Is there a complete gap above band 2 of a tetragonal lattice with space group P4/mnc?

An atom in the infinite continuum has H = −∇² + V with

V = 1.5 (cos x cos z + cos y cos z) − 0.6 (sin 2x sin y − sin x sin 2y).

The coordinates are the phases bᵢ·r of the cell's reciprocal basis, so ∇² = ∂x² + ∂y² + 0.75∂z², with energies in units of ħ²b₁²/2m. Reciprocal vectors G = (h, j, l) have integer entries, and |G|² = h² + j² + 0.75l². Bound Δ = min E₃(k) − max E₂(k), over the whole Brillouin zone of the primitive cell.

Bounds are rounded outwards (lower ones down, upper ones up), and squared distances are rounded up. Percentages and bounds on Δ come from the printed numbers, unless marked “before rounding” or “by slope”.

Term by term V ≥ −(1.5×2 + 0.6×2) = −4.2, and subdividing the cell proves V ≥ v = −3.01. Treated as separate oscillators (uncertified), the wells give Δ ≈ 1.7.

well at (in units of π) | per primitive cell | V | curvatures κ | quanta √(2κ) | lowest level
(0, 0, 1) | 2 | −3.00 | 1.50, 1.50, 2.25 | 1.73, 1.73, 2.12 | −0.21

Symmetry and time reversal leave 1/16 of the zone, a polyhedron with corners Γ = (0, 0, 0), Z = (0, 0, 1/2), X = (1/2, 0, 0), R = (1/2, 0, 1/2), M = (1/2, 1/2, 0) and A = (1/2, 1/2, 1/2), where |k|² ≤ 11/16. Plane waves up to a cutoff give upper bounds. On the rest H(k) ≥ d(G) = (|G| − |k|max)² − 3.01. If every d exceeds 0.8, subtracting Σ V|G⟩⟨G|V/(d − 0.8) over them (Schur) gives a lower matrix, whose levels below 0.8 are lower bounds at every k. Where a coarse search puts the edges, the two matrices give:

G² up to | waves | least d | E₂ at Γ | E₃ at M
3 | 29 | (√4 − 0.829)² − 3.01 ≈ −1.6 | ≤ −0.367, no lower bound | ≤ 0.377, no lower bound
5.75 | 81 | (√6.75 − 0.829)² − 3.01 ≈ 0.1 | ≤ −0.527, no lower bound | ≤ 0.239, no lower bound
9.75 | 147 | (√10 − 0.829)² − 3.01 ≈ 2.4 | [−0.555, −0.536] | [0.198, 0.231]
14.75 | 277 | (√15.75 − 0.829)² − 3.01 ≈ 6.8 | [−0.53954, −0.53938] | [0.22414, 0.22479]

With 277 waves, the symmetry points and corners show that Δ ≤ 0.225 + 0.54 = 0.765:

k | levels for V = 0 | lower bands, roughly | E₂ | E₃
Γ | 0, 3/4 (×2) | −0.70 | [−0.540, −0.539] | [0.530, 0.531]
Z | 3/16 (×2), 19/16 (×8) | −0.63 | [−0.628, −0.627] | [0.663, 0.665]
X | 1/4 (×2), 1 (×4) | −0.60 | [−0.605, −0.604] | [0.391, 0.392]
R | 7/16 (×4) | −0.60 | [−0.599, −0.598] | [0.314, 0.316]
M | 1/2 (×4) | −0.57 | [−0.575, −0.573] | [0.224, 0.225]
A | 11/16 (×8) | −0.57 | [−0.572, −0.570] | [0.387, 0.389]

In between, use that H(k) − |k|² is affine in k. Cut the domain into eight cells and freeze the two lowest states of each centre. Their top Ritz value is at least E₂ and convex in k, so the corners prove E₂ ≤ −0.409:

corners (worst 6 cells) | top Ritz value there
Γ, Z, R, (1/4, 1/4, 1/4) | −0.409, −0.550, −0.454, −0.523
(1/4, 1/4, 1/4), Z, R, A | −0.532, −0.491, −0.521, −0.412
(1/4, 1/4, 1/4), X, R, A | −0.518, −0.482, −0.533, −0.423
(1/4, 1/4, 1/4), X, M, A | −0.517, −0.467, −0.498, −0.436
Γ, X, (1/4, 1/4, 0), (1/4, 1/4, 1/4) | −0.444, −0.494, −0.534, −0.519
Γ, X, (1/4, 0, 1/4), (1/4, 1/4, 1/4) | −0.445, −0.494, −0.550, −0.519

For E₃, cut the domain afresh, and in each cell add to the lower matrix a large multiple of the projector on the centre's two lowest states. That has rank two, so the least eigenvalue μ is still at most E₃. For any point c, μ − |k − c|² is concave in k, so its least value at the corners bounds the whole cell. With rounded entries this gives E₃ ≥ 0.156:

corners (worst 6 cells) | μ there | c | squared distance to c | least difference
(1/4, 1/4, 0), (1/2, 1/4, 0), M, (1/4, 1/4, 1/4) | 0.327, 0.272, 0.156, 0.366 | M | 0.125, 0.063, 0, 0.172 | 0.156
Γ, Z, R, (1/4, 1/4, 1/4) | 0.418, 0.599, 0.186, 0.363 | (0.38, 0, 0.38) | 0.253, 0.156, 0.026, 0.093 | 0.160
(1/4, 1/4, 1/4), X, M, A | 0.353, 0.364, 0.179, 0.322 | (0.5, 0.44, 0.06) | 0.126, 0.197, 0.007, 0.149 | 0.167
Γ, X, R, (1/4, 1/4, 1/4) | 0.415, 0.337, 0.211, 0.338 | (0.37, 0, 0.37) | 0.240, 0.120, 0.030, 0.088 | 0.175
(1/4, 1/4, 1/4), Z, R, A | 0.364, 0.551, 0.265, 0.254 | (0.5, 0.26, 0.5) | 0.110, 0.318, 0.068, 0.058 | 0.196
(1/4, 1/4, 1/4), X, R, A | 0.332, 0.370, 0.286, 0.276 | (0.5, 0.26, 0.36) | 0.072, 0.165, 0.083, 0.073 | 0.203

Conversely, E₂ ≥ −0.53954 at Γ and E₃ ≤ 0.22479 at M, so Δ ≤ 0.76433. The slack is the distance to that, as a share of its size. Now bisect the worst cell repeatedly, each half keeping its parent's bound if that is better. Here the corner values and distances aren't rounded. For comparison, the last column uses only that √(E + 3.01) has slope at most 1 in k, with at least as many cells.

cells | max E₂ ≤ | min E₃ ≥ | Δ ≥ | slack | time | Δ ≥, by slope
3 + 3 | −0.314 | 0.092 | 0.406 | 47% | 0.1 s | −2.264
8 + 8 | −0.409 | 0.156 | 0.565 | 26% | 0.4 s | −1.524
40 + 40 | −0.509 | 0.222 | 0.731 | 4.4% | 2.5 s | −0.587
200 + 40 | −0.5385 | 0.2222 | 0.7607 | 0.47% | 4.8 s | 0.090

So 0.7607 ≤ Δ ≤ 0.76433, and the gap is complete. Before rounding, the cutoff's uncertainty in the two levels behind the upper bound makes up 22% of this interval. The cells that could still hold the edges are too spread out to locate them. The oscillator estimate is about 2.2 times the gap.

The same proof at other depths gives:

V scaled by | max E₂ | min E₃ | Δ
0.25 | [0.560, 0.563] | [0.481, 0.484] | [−0.082, −0.076]
0.5 | [0.238, 0.242] | [0.430, 0.435] | [0.188, 0.197]
0.75 | [−0.132, −0.131] | [0.347, 0.349] | [0.478, 0.481]
1 | [−0.53954, −0.5385] | [0.2222, 0.22479] | [0.7607, 0.76433]

The gap opens between 0.25 and 0.5 times this depth.